Onsager's bound for 42 ions in a round harmonic trap

42 classical point ions move in three dimensions: 2 of kind A (charge q = 1, stiffness s = 1) and 40 of kind B (charge q = 3, stiffness s = 2). A pair at distance r has the energy qq′/r, and the trap gives each particle qsρ²/2, where ρ is its distance from the centre. Enclose the lowest energy E₀.

Bounds are rounded outwards (lower ones down, upper ones up). Percentage gaps come from the printed bounds.

Onsager's idea is to smear each charge over a ball of radius a. By Newton's theorem that can only lower the repulsions, and it adds the self-energy 3q²/(5a). The result is a charged fluid, whose energy is convex in its density, so it can't lie below the fluid's equilibrium.

The fluid. A layer that encloses the charge y balances at ρ³ = y/s, and adds (3/2)(sy²)^(1/3) per unit charge, whose integral is 0.9(sy⁵)^(1/3). Stiffer kinds lie inside, with empty gaps between them.
kind | y | ρ | energy
B | 0 to 120 | 0 to 3.915 | 3310.457
A | 120 to 122 | 4.932 to 4.96 | 73.391
The total is 3383.848.

Smearing also raises a particle's trap energy by (3/10)qsa². The two costs are least at a³ = q/s, when the ball has the fluid's density, and then total 0.9q²/a. The table uses the unrounded a.
kind | a | cost each | cost in all
A | 1 | 0.9 | 1.800
B | 1.1447 | 7.076 | 283.040
Subtracting 284.840 gives E₀ ≥ 3099.00.

The best of 300 numerical descents gives 3099.00 ≤ E₀ ≤ 3105.60. Its particles lie at these ρ:
kind | fluid | crystal | 2a | median distance to the nearest particle of any kind
A | 4.93–4.96 | 2 at 4.87 | 2.00 | 2.28
B | 0.00–3.91 | 6 at 1.36–1.40, 34 at 2.93–3.21 | 2.29 | 1.86

Overlapping balls account for 12.8% of the gap (uncertified, from unrounded values): 133 BB pairs within 2.29, the closest at 1.76. The rest is the smeared crystal's energy above the fluid's. Relative to the correlation energy, 278.2, by which the crystal undercuts the 3383.848 of the fluid, the gap is 2.4%. Other shapes, each at its best size, do no better:
smearing | lower bound | gap
hollow spheres | 3084.7 | 7.5%
Gaussian clouds | 3089.3 | 5.9%
balls of one radius, 1.144 | 3098.97 | 2.4%

By the virial theorem the trap holds a third of E₀, so in any ground state its energy is between 1033.00 and 1035.20.